Barta bounds for the 5gφ level of OLi¹⁰⁺ at R = 1.5

An electron in ℝ³ has H = −½Δ − 8/r_A − 3/r_B in atomic units, with A and B fixed 1.5 apart. With ξ = (r_A+r_B)/1.5 and η = (r_B−r_A)/1.5, 5gφ is ρ³e^(3iφ)f(ξ)g(η), in cylindrical ρ and φ, where f has no node and g has one node. We enclose its energy E without any integral.

Bounds are rounded outwards (lower ones down, upper ones up). Gaps come from the printed bounds.

For E = −(8/9)p², 2r_Ar_B(H−E) acts on fg as the sum of
X = −(ξ²−1)∂² − 8ξ∂ + p²(ξ²−1) − 16.5ξ and Y = −(1−η²)∂² + 8η∂ + p²(1−η²) − 7.5η.
X's lowest eigenvalue α and Y's second β grow with p and cancel at 5gφ, so α + β ≥ 0 at some p proves E ≥ −(8/9)p². Barta's inequality, applied between the nodes, keeps them within the ranges of Xf/f and Yg/g for trial functions with the right numbers of nodes. These ratios have poles unless Xf and Yg vanish at the nodes.

From below, take p = 1.635, t = (ξ−1)/(ξ+1) in [0,1), and f = (ξ+1)^(1.05) e^(−1.635ξ)h(t). Then Xf/f has the term (3.27×5.05 − 16.5)ξ ≥ 0.0135, and the rest is −7.6335 − 4.2525t − [t(1−t)²h″ + (4 − 6.44t − 4.1t²)h′]/h. Put h = exp(∫v dt) with v = 0.4. That makes the rest
−9.2335 − 1.8365t + 1.96t² − 0.16t³,
whose turning and end values are −9.2335 at t = 0, −9.6818 at 0.50 and −9.2700 at 1. Adding the ξ term's 0.0135, α ≥ −9.669.
Put g = (η−0.19)exp(∫v dη) with v = ℓ + (η−0.19)(0.19 − 0.02η), where ℓ ≈ 0.7885 has the least degree that makes Yg vanish at 0.19. Then Yg/g = 2.6732 − 7.5η − 2.6732η² − (1−η²)(0.7599 + 0.2516η + 0.0075η² − 0.0078η³ + 0.0004η⁴) + 8η(0.7524 + 0.1938η − 0.02η²) − (−7.9196 − 1.6169η − 0.38η² + 0.04η³), the last bracket coming from differentiating the factor (η−0.19). That is
9.8330 − 0.1158η + 0.0096η² + 0.0594η³ + 0.0071η⁴ − 0.0078η⁵ + 0.0004η⁶,
whose turning and end values are 9.9142 at η = −1, 9.7770 at 0.75 and 9.7859 at 1. So β ≥ 9.777, α + β ≥ 0.108, and E ≥ −(8/9)(1.635)² ≥ −2.377. Here and below, coefficients are shown rounded, but each step and value uses the exact ones.

From above, take p = 1.61, and f = (ξ+1)^(1.12) e^(−1.61ξ)h(t). Then Xf/f has the term (3.22×5.12 − 16.5)ξ ≤ −0.0136, and the rest is −8.086 − 4.614t − [t(1−t)²h″ + (4 − 6.2t − 4.24t²)h′]/h. Put h = exp(∫v dt) with v = 0.44. That makes the rest
−9.846 − 2.08t + 2.253t² − 0.194t³,
whose turning and end values are −9.846 at t = 0, −10.347 at 0.49 and −9.867 at 1. Adding the ξ term's −0.0136, α ≤ −9.86.
Put g = (η−0.19)exp(∫v dη) with v = ℓ + (η−0.19)(0.18 − 0.02η), where ℓ ≈ 0.788 has the least degree that makes Yg vanish at 0.19. Then Yg/g = 2.592 − 7.5η − 2.592η² − (1−η²)(0.753 + 0.237η + 0.004η² − 0.007η³ + 0.0004η⁴) + 8η(0.754 + 0.184η − 0.02η²) − (−7.940 − 1.617η − 0.36η² + 0.04η³)
= 9.779 − 0.086η − 0.013η² + 0.045η³ + 0.003η⁴ − 0.007η⁵ + 0.0004η⁶,
whose turning and end values are 9.819 at η = −1, 9.821 at −0.82, 9.721 at 0.994 and 9.721 at 1. So β ≤ 9.83, α + β ≤ −0.03, and E ≤ −(8/9)(1.61)² ≤ −2.304.

At p = 1.635, α's floor −9.669 becomes −11.88 without the coefficient 0.4. At p = 1.635, β's floor 9.777 becomes 7.54 with the node 0.19 at 0.14, 7.88 with the node 0.19 at 0.24, 8.10 without the coefficient 0.19 and 9.72 without the coefficient −0.02. Without (ξ+1)^(1.05), Xf/f would fall like −3.42ξ and give no bound.

Tuning p, the nodes and the polynomials in the two exponents, of the listed degrees in t and η, gives these bounds on E. It starts from a fit to the finite-difference results below. The slack is how far the floors lie under α and β at the true p.
degrees | lower | upper | gap/(−E) | slack under α, β | time
0, 1 | −2.70 | −2.05 | 28% | 2, 2 | 30 ms
0, 2 | −2.55 | −2.10 | 19% | 2, 0.07 | 40 ms
1, 3 | −2.359 | −2.315 | 1.9% | 0.02, 0.0006 | 50 ms
1, 4 | −2.359 | −2.315 | 1.9% | 0.02, 0.0002 | 60 ms
2, 5 | −2.35694 | −2.35613 | 0.034% | 0.004, 1×10⁻⁵ | 60 ms
3, 7 | −2.356587 | −2.356500 | 0.0037% | 8×10⁻⁵, <10⁻⁶ | 80 ms
4, 9 | −2.3565799 | −2.3565768 | 0.00013% | 2×10⁻⁵, <10⁻⁶ | 0.1 s

Finite differences, uncertified, give E ≈ −2.35658 and α = −β ≈ −9.819, with g vanishing at η ≈ 0.192.